An exciton in a polarizable monolayer in a magnetic field

The Rytova–Keldysh attraction with screening length r₀ = 10 is v = ∫₀^∞ e^(−t) dt/√(r² + 100t²). In excitonic units the relative motion in the continuum plane has H = −½∇² + V, with V = −v + 0.005r² for equal masses and zero pseudomomentum in a field B = 0.2. Enclose E, the third level with angular momentum m = 1.

Bounds are rounded outwards (lower ones down, upper ones up), and coefficients so as to lower each tangent and raise the parabola. Gaps and percentages come from the printed numbers.

On radial functions, with measure r dr, H = −½(d²/dr² + (1/r)d/dr) + 0.5/r² + V. Near 0, v ≈ 0.1 ln(11.23/r) + 0.01r, and far out v ≈ 1/r − 100/r³. Since V ≥ −1/r, the Coulomb level with two nodes, n = 7/2, gives E ≥ −1²/(2·3.5²) = −2/49. V is convex in 1/r, so it lies above its tangent at r = 5.8, 0.4628 − 2.338/r. Hence E ≥ 0.4628 − 2.338²/(2·3.5²) ≥ 0.2396. V is concave in r², so it lies below the parabola −0.1233 + 0.005558r² that touches at r = 7.4. Its frequency is ω = √0.011116, so E ≤ −0.1233 + 6ω ≤ 0.5093.

Some values, each from the unrounded v:
r | r·v | V | tangent | parabola
0.2 | 0.0809 | −0.405 | −11.2 | −0.123
0.7 | 0.199 | −0.282 | −2.88 | −0.121
2 | 0.379 | −0.170 | −0.706 | −0.101
3 | 0.470 | −0.112 | −0.317 | −0.0733
5 | 0.592 | 0.00655 | −0.00480 | 0.0157
7 | 0.673 | 0.149 | 0.129 | 0.149
10 | 0.755 | 0.425 | 0.229 | 0.433
20 | 0.881 | 1.96 | 0.346 | 2.10
30 | 0.930 | 4.47 | 0.385 | 4.88

Temple's E ≥ ⟨H⟩ − variance/(ρ − ⟨H⟩) needs a floor ρ under all but three levels of m = 1. The tangent at r = 6.4, with n = 9/2, gives 0.5769 − 3.034²/(2·4.5²) ≥ 0.3496, which is below E. Counting nodes in a staircase below V gives ρ = 0.685.

Lehmann's and Ritz's bounds from r (1 + αr)exp(−αr), with a geometric sequence of α chosen afresh in each row. The moments (uncertified) are Ritz's, and the variance is that of the mixture with the highest Temple bound. Gaps are relative to the last ⟨v⟩.
functions | first α | ratio | ⟨r⟩ | ⟨v⟩ | variance | lower | upper | gap/⟨v⟩ | seconds, given the α
3 | 0.63 | 1.2 | 5.23 | 0.153 | 0.018 | 0.27 | 0.63 | 3.2 | 0.01
4 | 0.7 | 1.2 | 6.74 | 0.120 | 0.027 | 0.35 | 0.53 | 1.6 | 0.02
5 | 0.7 | 1.2 | 7.59 | 0.109 | 0.015 | 0.431 | 0.522 | 0.81 | 0.02
7 | 0.6 | 1.2 | 7.04 | 0.112 | 0.0038 | 0.476 | 0.494 | 0.16 | 0.02
10 | 0.7 | 1.2 | 6.89 | 0.113 | 7.8e-4 | 0.4853 | 0.4889 | 0.032 | 0.04
14 | 0.3 | 1.2 | 6.86 | 0.113 | 1.3e-4 | 0.48753 | 0.48806 | 0.0047 | 0.04
19 | 0.4 | 1.2 | 6.86 | 0.113 | 3.0e-5 | 0.48789 | 0.48802 | 0.0012 | 0.06

So 0.48789 ≤ E ≤ 0.48802. Half of the variance comes from r < 12 with three functions, and from r < 12 with 19. Relative to ⟨v⟩, the earlier lower bounds fall short of the best upper one by 468% (Coulomb) and 220% (tangent).

Varying r₀:
r₀ | tangent | parabola | lower | upper
3.5 | 0.1998 | 0.4825 | 0.43744 | 0.43783
7 | 0.2258 | 0.4989 | 0.47030 | 0.47078
10 | 0.2396 | 0.5093 | 0.48789 | 0.48802
14 | 0.2549 | 0.5201 | 0.50326 | 0.50385
28 | 0.2834 | 0.5417 | 0.53229 | 0.53298